Second-order bounds on the spin population of O in chlorine dioxide

Chlorine dioxide, ClO₂, lies in the yz plane, with z pointing from Cl along the bisector of its two equal bonds. It has Cl–O = 1.52 Å and ∠OClO = 118°. Ĥ is the Coulomb Hamiltonian of 19 electrons (14 more are frozen) in 12 orbitals: 5a₁² 3b₂² 6a₁² 7a₁² 2b₁² 4b₂² 5b₂² 8a₁² 1a₂² 3b₁¹ of Hartree–Fock (ROHF) in cc-pVDZ, and the 2 virtual combinations closest to the STO-3G space. Its rounded integrals define a finite-basis problem, not the continuum one. Energies are in Eh, with totals counted from E(ROHF) = −608.944 Eh. The spin-averaged Fock levels are 5a₁ −1.528 (52% on O), 3b₂ −1.382 (80% on O), 6a₁ −1.017 (53% on O), 7a₁ −0.716 (51% on O), 2b₁ −0.708 (66% on Cl), 4b₂ −0.707 (72% on O), 5b₂ −0.524 (100% on O), 8a₁ −0.516 (85% on O), 1a₂ −0.512 (100% on O), 3b₁ −0.239 (65% on O), 9a₁ 0.283 (60% on O) and 6b₂ 0.360 (52% on Cl). Percentages are uncertified weights of orbitals on sets of like atoms and, below, of vectors in excitations i → a of the ROHF determinant (only the largest are listed).

ψ is the lowest of 2106 ²B₁ states (in C₂v), and A is the spin population of O, n↑ − n↓ on that atom for the largest S_z, averaged over the 2 such atoms. Operators are projected on these states. Atomic orbitals are the valence STO-3G functions, projected on the active orbitals and Löwdin-orthogonalized. Enclose ⟨A⟩ in ψ with a width quadratic in the error of the trial states φ: configuration interaction truncated by excitation rank. A sharp floor under the second level may be used. Bounds are rounded outwards. Widths are taken from the printed bounds; other table entries, intermediate steps and diagnostics use unrounded values.

As exceptions, shares of the width and ratios quoted in the text come from the printed numbers. The bound s on the sine of φ's angle to ψ is rounded up.

The one-electron matrix of n↑ has the rounded eigenvalues 0 (×4), 0.5 (×8). Filling the unrounded ones from either end with 10 up spins and 9 down spins gives A₋ = −1 ≤ A ≤ A₊ = 1.5. The second ²B₁ level (60% 2b₁ → 3b₁), rounded down, is β = 0.172. A verified Cholesky factorization of Ĥ − β plus a rank-one term proves that only ψ lies below it (this step needs the whole matrix, and is not timed below). Let E and a be the means in φ, r = (Ĥ − E)φ, σ = ‖r‖ and f = (A − a)φ. By Temple and Eckart, the sine of φ's angle to ψ is at most s = σ/√(σ² + (β − E)²).

For x ⊥ φ, subtracting [Ĥ, |x⟩⟨φ| − |φ⟩⟨x|] from A leaves ⟨A⟩ unchanged since ψ is an eigenstate (the hypervirial theorem). In φ, the mean becomes a′ = a − 2⟨r, x⟩ and the spread ρ = ‖f − Kx‖, where K is Ĥ − E projected off φ. Splitting ψ along and across φ then puts ⟨A⟩ between a′ ∓ 2sρ + s²(A∓ − a′ ∓ 2σ‖x‖), and solving Kx ≈ f removes the term linear in s.

CISDTQ has E = −0.1208 and σ = 0.02376, so s = 0.02376/√(0.02376² + 0.2928²) ≈ 0.0809. It has a = 0.3626, ‖f‖ = 0.3791 and ⟨r, f⟩ = 2.43×10⁻⁶. On f, K has mean 0.58120 and root mean square 0.68103, so the best multiple is x = (0.58120/0.68103²) f = 1.25 f, with ρ = 0.3791×√(1 − (0.58120/0.68103)²) ≈ 0.198. With x minimizing ρ among m vectors f, Kf, …:
m | ms | ρ | ‖x‖ | a′ | 2sρ | lower | upper
0 | – | 0.379 | 0 | 0.3626 | 0.0613 | 0.29 | 0.44
1 | 16 | 0.198 | 0.475 | 0.3626 | 0.0320 | 0.321 | 0.403
2 | 31 | 0.0927 | 0.778 | 0.3627 | 0.0150 | 0.338 | 0.386
4 | 49 | 0.0450 | 0.881 | 0.3627 | 0.00728 | 0.346 | 0.378
8 | 75 | 0.00719 | 0.935 | 0.3627 | 0.00116 | 0.352 | 0.372
16 | 120 | 0.000255 | 0.938 | 0.3627 | 4.12×10⁻⁵ | 0.353 | 0.371
32 | 230 | 2.01×10⁻⁷ | 0.938 | 0.3627 | 3.25×10⁻⁸ | 0.353 | 0.371

At m = 8 the bounds are 0.3627 − 0.00116 − 0.00654×(1.363 + 0.044) and 0.3627 + 0.00116 + 0.00654×(1.137 + 0.044). The two terms in ρ are then 12% of the width, against 82% at m = 0. The last x is 60% 2b₁ → 3b₁, 11% 7a₁ → 9a₁ and 11% 4b₂ → 6b₂, and its largest contributions to a′ − a are 4.4×10⁻⁵ (4b₂ 5b₂² 8a₁ 1a₂ → 3b₁ 9a₁² 6b₂²), −4.1×10⁻⁵ (2b₁ 5b₂² 8a₁² → 3b₁ 9a₁² 6b₂²) and 4.0×10⁻⁵ (7a₁ 5b₂ 8a₁² 1a₂ → 3b₁ 9a₁² 6b₂²).

Diagonalization gives 0.363, from which these errors are counted. Each row uses the first m within 15% of its best width, and the last column divides its width by 0.0347, the distance from ROHF's 0.3280 to the uncertified true 0.3627 (A₋ or A₊ marks a bound no better than that):
φ | dimension | σ | s | error of a | of the last a′ | width at m = 0 | m used | lower | upper | relative width
ROHF | 1 | 0.420 | 0.926 | −0.035 | 0.029 | 2.5 | 0 | A₋ | A₊ | 72
CIS | 16 | 0.419 | 0.925 | −0.034 | 0.029 | 2.5 | 0 | A₋ | A₊ | 72
CISD | 167 | 0.151 | 0.472 | −0.0043 | 2.1×10⁻⁵ | 1.4 | 4 | −0.06 | 0.73 | 23
CISDT | 738 | 0.0919 | 0.303 | −0.0015 | −7.9×10⁻⁵ | 0.70 | 8 | 0.21 | 0.49 | 8.1
CISDTQ | 1651 | 0.0238 | 0.0809 | −7.4×10⁻⁵ | −3.6×10⁻⁶ | 0.15 | 8 | 0.352 | 0.372 | 0.58

For ROHF and CIS the commutator gains less than 15%. From CIS to CISDTQ, s falls 11-fold, the plain width 17-fold and the corrected one 120-fold. The ROHF value, 0.32805, is first excluded by CISDTQ, and that proves that correlation in this space raises ⟨A⟩ by 0.024 to 0.043. ⟨A⟩ is positive, as CISDT is the first to prove. Of the uncertified shift, 0.0347, changes of spin occupation (chiefly 2b₁ +0.013, 1a₂ +0.046, 3b₁ −0.062, 9a₁ +0.007 and 6b₂ +0.004) supply 0.0043. The other 0.0304 is off-diagonal, A_pq times the spin density matrix, with its largest term from 2b₁–3b₁ (2×0.237×0.0591 ≈ 0.028).

Changing Cl–O from 1.52 Å, with new orbitals, CISDTQ gives:
Cl–O | ROHF | range | s | m | ρ | a′ | lower | upper
1.30 Å | 0.274 | [−1, 1.5] | 0.031 | 16 | 3.9×10⁻⁵ | 0.2915 | 0.2902 | 0.2927
1.80 Å | 0.35 | [−1, 1.5] | 0.28 | 8 | 0.012 | 0.45 | 0.33 | 0.55
2.40 Å | 0.005 | [−1, 1.5] | 0.79 | 4 | 0.11 | 0.5 | −0.7 | 1.4